Local energies for Rydberg atoms with blockade on a graph of eight sites and 14 bonds

The bonds ⟨ij⟩ are 1–2, 1–3, 1–4, 2–5, 2–6, 3–4, 3–6, 3–7, 4–5, 4–8, 5–6, 5–8, 6–7, 7–8. Each atom is 0 or 1 (excited, at energy δ), and bonded atoms are never both excited. Each allowed flip has amplitude −g. Enclose the lowest eigenvalue E₀ for
  (a) g = 1; δ = 2
  (b) g = 1; δ = 1
  (c) g = 1; δ = 4

Bounds are rounded outwards (lower ones down, upper ones up). Percentages come from the rounded numbers as printed.

(a) No off-diagonal element is positive, so by Perron–Frobenius some ground state is nonnegative and has every symmetry. Up to the site permutations (1 7 2 8)(3 6 5 4) and (1 2)(3 6)(4 5), the amplitudes (with their weights) are ψ₁ on 00000000 (1), ψ₂ on 10000000 (4), ψ₃ on 00100000 (4), ψ₄ on 10001000 (8), ψ₅ on 10000010 (4), ψ₆ on 00101000 (2), ψ₇ on 10001010 (4). The weight w counts the configurations that share an amplitude. H is symmetric for the squared norm Σ wψ², and ⟨H⟩ = Σ wψ(Hψ)/Σ wψ². On the amplitudes, H acts as
  (Hψ)₁ = −4ψ₂ − 4ψ₃
  (Hψ)₂ = −ψ₁ + 2ψ₂ − 2ψ₄ − 2ψ₅
  (Hψ)₃ = −ψ₁ + 2ψ₃ − 2ψ₄ − ψ₆
  (Hψ)₄ = −ψ₂ − ψ₃ + 4ψ₄ − ψ₇
  (Hψ)₅ = −2ψ₂ + 4ψ₅ − ψ₇
  (Hψ)₆ = −2ψ₃ + 4ψ₆
  (Hψ)₇ = −2ψ₄ − ψ₅ + 6ψ₇
The row sums are −8, −3, −2, 1, 1, 2, 3, so E₀ ≥ −8 (Gershgorin).

For any positive ψ, the lowest level is a weighted average of the entry-by-entry ratios Hψ/ψ, as the overlap of ψ with that nonnegative ground state shows. So the least ratio is a lower bound (Barta), while ⟨H⟩ is an upper bound. ψ = (6, 2, 2, 1, 1, 1, 1) gives Hψ = (−16, −6, −5, −1, −1, 0, 3), with ratios of about −2.67, −3, −2.5, −1, −1, 0, 3. The least gives E₀ ≥ −3, and ⟨H⟩ = (−96 − 48 − 40 − 8 − 4 + 12)/(36 + 16 + 16 + 8 + 4 + 2 + 4) = −92/43 ≤ −2.1395.

ψ = (19, 6, 6, 2, 2, 2, 1) gives Hψ = (−48, −15, −13, −5, −5, −4, 0), with ratios of about −2.53, −2.5, −2.17, −2.5, −2.5, −2, 0. The least gives E₀ ≥ −48/19 ≥ −2.5264, and ⟨H⟩ = (−912 − 360 − 312 − 80 − 40 − 16)/(361 + 144 + 144 + 32 + 16 + 8 + 4) = −1720/709 ≤ −2.4259.

ψ = (75, 24, 22, 8, 8, 7, 3) gives Hψ = (−184, −59, −54, −17, −19, −16, −6), with ratios of about −2.45, −2.46, −2.45, −2.125, −2.375, −2.29, −2. The least gives E₀ ≥ −59/24 ≥ −2.4584, and ⟨H⟩ = (−13800 − 5664 − 4752 − 1088 − 608 − 224 − 72)/(5625 + 2304 + 1936 + 512 + 256 + 98 + 36) = −8736/3589 ≤ −2.4341.

Hence −2.4584 ≤ E₀ ≤ −2.4341, a gap of 1.0% of the trial energy's depth below the best unsymmetrized configuration (at 0). Numerically (uncertified) E₀ ≈ −2.4351, so the lower bound has 96% of the slack.

(b) Now
  (Hψ)₁ = −4ψ₂ − 4ψ₃
  (Hψ)₂ = −ψ₁ + ψ₂ − 2ψ₄ − 2ψ₅
  (Hψ)₃ = −ψ₁ + ψ₃ − 2ψ₄ − ψ₆
  (Hψ)₄ = −ψ₂ − ψ₃ + 2ψ₄ − ψ₇
  (Hψ)₅ = −2ψ₂ + 2ψ₅ − ψ₇
  (Hψ)₆ = −2ψ₃ + 2ψ₆
  (Hψ)₇ = −2ψ₄ − ψ₅ + 3ψ₇
The row sums are −8, −4, −3, −1, −1, 0, 0, so E₀ ≥ −8.

ψ = (5, 2, 2, 1, 1, 1, 1) gives Hψ = (−16, −7, −6, −3, −3, −2, 0), with ratios −3.2, −3.5, −3, −3, −3, −2, 0. The least gives E₀ ≥ −7/2 = −3.5, and ⟨H⟩ = (−80 − 56 − 48 − 24 − 12 − 4)/(25 + 16 + 16 + 8 + 4 + 2 + 4) = −224/75 ≤ −2.9866.

ψ = (16, 7, 6, 3, 4, 3, 2) gives Hψ = (−52, −23, −19, −9, −8, −6, −4), with ratios of about −3.25, −3.29, −3.17, −3, −2, −2, −2. The least gives E₀ ≥ −23/7 ≥ −3.2858, and ⟨H⟩ = (−832 − 644 − 456 − 216 − 128 − 36 − 32)/(256 + 196 + 144 + 72 + 64 + 18 + 16) = −1172/383 ≤ −3.0600.

ψ = (64, 27, 23, 11, 12, 9, 6) gives Hψ = (−200, −83, −72, −34, −36, −28, −16), with ratios of about −3.125, −3.07, −3.13, −3.09, −3, −3.11, −2.67. The least gives E₀ ≥ −72/23 ≥ −3.1305, and ⟨H⟩ = (−12800 − 8964 − 6624 − 2992 − 1728 − 504 − 384)/(4096 + 2916 + 2116 + 968 + 576 + 162 + 144) ≤ −3.0967.

Hence −3.1305 ≤ E₀ ≤ −3.0967, a gap of 1.1% of the trial energy's depth below the best unsymmetrized configuration (at 0). Numerically E₀ ≈ −3.0977, so the lower bound has 97% of the slack.

(c) Now
  (Hψ)₁ = −4ψ₂ − 4ψ₃
  (Hψ)₂ = −ψ₁ + 4ψ₂ − 2ψ₄ − 2ψ₅
  (Hψ)₃ = −ψ₁ + 4ψ₃ − 2ψ₄ − ψ₆
  (Hψ)₄ = −ψ₂ − ψ₃ + 8ψ₄ − ψ₇
  (Hψ)₅ = −2ψ₂ + 8ψ₅ − ψ₇
  (Hψ)₆ = −2ψ₃ + 8ψ₆
  (Hψ)₇ = −2ψ₄ − ψ₅ + 12ψ₇
The row sums are −8, −1, 0, 5, 5, 6, 9, so E₀ ≥ −8.

ψ = (6, 2, 2, 1, 1, 1, 1) gives Hψ = (−16, −2, −1, 3, 3, 4, 9), with ratios of about −2.67, −1, −0.5, 3, 3, 4, 9. The least gives E₀ ≥ −8/3 ≥ −2.6667, and ⟨H⟩ = (−96 − 16 − 8 + 24 + 12 + 8 + 36)/(36 + 16 + 16 + 8 + 4 + 2 + 4) = −20/43 ≤ −0.4651.

ψ = (19, 4, 4, 1, 1, 1, 1) gives Hψ = (−32, −7, −6, −1, −1, 0, 9), with ratios of about −1.68, −1.75, −1.5, −1, −1, 0, 9. The least gives E₀ ≥ −7/4 = −1.75, and ⟨H⟩ = (−608 − 112 − 96 − 8 − 4 + 36)/(361 + 64 + 64 + 8 + 4 + 2 + 4) = −264/169 ≤ −1.5621.

ψ = (89, 19, 18, 4, 5, 4, 1) gives Hψ = (−148, −31, −29, −6, 1, −4, −1), with ratios of about −1.66, −1.63, −1.61, −1.5, 0.2, −1, −1. The least gives E₀ ≥ −148/89 ≥ −1.6630, and ⟨H⟩ = (−13172 − 2356 − 2088 − 192 + 20 − 32 − 4)/(7921 + 1444 + 1296 + 128 + 100 + 32 + 4) ≤ −1.6314.

Hence −1.6630 ≤ E₀ ≤ −1.6314, a gap of 1.9% of the trial energy's depth below the best unsymmetrized configuration (at 0). Numerically E₀ ≈ −1.6353, so the lower bound has 88% of the slack.